Two strictly correlated electrons in an exponential cloud with an exponential core

In continuous three-dimensional space, two electrons have a density ρ that is the sum of a part ∝ exp(−2r), holding 0.25, and a part ∝ exp(−r), holding 1.75. Pairs at distance d repel with w = 1/d. V is the least mean repulsion of any plan, a joint distribution of the two positions with density ρ.

Bounds on the repulsion are rounded outwards (lower ones down, upper ones up). Percentages come from the printed numbers, and the most that a wavefunction can save is rounded up.

The distance is at most r₁ + r₂, with equality on opposite sides of the centre. Its mean is therefore at most ∫rρ = 0.25·1.5 + 1.75·3 = 5.625, and as w is falling and convex, V ≥ w(∫rρ) ≥ 0.177. Placing the second electron at −r₁ gives V ≤ ∫ρ/(4r) ≤ 0.282. Convexity also makes it best to match small radii with large ones, since swapping partners brings two distances closer together whenever one pair has both larger radii. With N(r) the mean number within r, the optimal plan has N(r₁) = t and N(r₂) = 2 − t, for t uniform in (0, 1). The two radii meet at r = 2.47.

To bound its energy, cut t into K equal slices. Since w is convex, a pair's mean repulsion in a slice is at least w at its mean distance (Jensen), and at most the chord of w there, drawn across all distances that the positions' ranges allow (w at the least, if they are unbounded). For K = 5, with the chords from unrounded radii:
t | inner radius | outer radius | mean distance | repulsion ≥ | ≤
0 to 0.2 | 0 to 0.952 | 5.13 to ∞ | 0.662 + 6.50 | 0.1396 | 0.1949
0.2 to 0.4 | 0.952 to 1.36 | 4.08 to 5.13 | 1.160 + 4.552 | 0.1750 | 0.1779
0.4 to 0.6 | 1.36 to 1.72 | 3.41 to 4.08 | 1.5379 + 3.7254 | 0.1899 | 0.1919
0.6 to 0.8 | 1.72 to 2.08 | 2.90 to 3.41 | 1.898 + 3.144 | 0.1983 | 0.1999
0.8 to 1 | 2.08 to 2.47 | 2.47 to 2.90 | 2.270 + 2.676 | 0.2021 | 0.2036

Averaging over the slices, with the last upper bound standing for V in gap/V:
K | V ≥ | V ≤ | gap/V | time
1 | 0.177 | 0.406 | 126% | <0.01 s
2 | 0.179 | 0.239 | 33% | <0.01 s
5 | 0.18098 | 0.19364 | 7.0% | <0.01 s
20 | 0.18154 | 0.18307 | 0.84% | 0.03 s
100 | 0.181627 | 0.181789 | 0.089% | 0.1 s
500 | 0.1816375 | 0.1816576 | 0.011% | 0.7 s

The dual certificate is the Kantorovich potential u, with u′(r) = w′(r + f), where f is the partner's radius, and u(∞) = 0. Then u(r₁) + u(r₂) − w(d) is greatest on the plan, where it equals 0.344, so V = ∫ρu − 0.344. Uncertified values:
r | N(r) | f | w(r + f) | u(r) | u(f)
0.28 | 0.010 | 9.10 | 0.107 | 0.342 | 0.109
0.52 | 0.050 | 7.05 | 0.132 | 0.339 | 0.138
0.83 | 0.149 | 5.558 | 0.157 | 0.332 | 0.169
1.2 | 0.318 | 4.44 | 0.177 | 0.322 | 0.200
1.4 | 0.424 | 3.99 | 0.186 | 0.315 | 0.215
1.7 | 0.590 | 3.44 | 0.195 | 0.304 | 0.235
2 | 0.756 | 3.00 | 0.200 | 0.292 | 0.252
2.3 | 0.916 | 2.64 | 0.202 | 0.280 | 0.266
2.6 | 1.066 | 2.335 | 0.203 | 0.268 | 0.279
3.1 | 1.285 | 1.93 | 0.199 | 0.248 | 0.295
4.1 | 1.605 | 1.345 | 0.184 | 0.211 | 0.317
5.5 | 1.845 | 0.846 | 0.158 | 0.170 | 0.332

Two independent electrons with this density would repel by half the Hartree energy, 0.3381. Keeping one inside r = 2.47 and one outside, at random angles, gives the outer one's ⟨1/r⟩ = 0.2684, which gains 45% of the possible saving. No wavefunction with this density can save more than 46.3% of the 0.3381.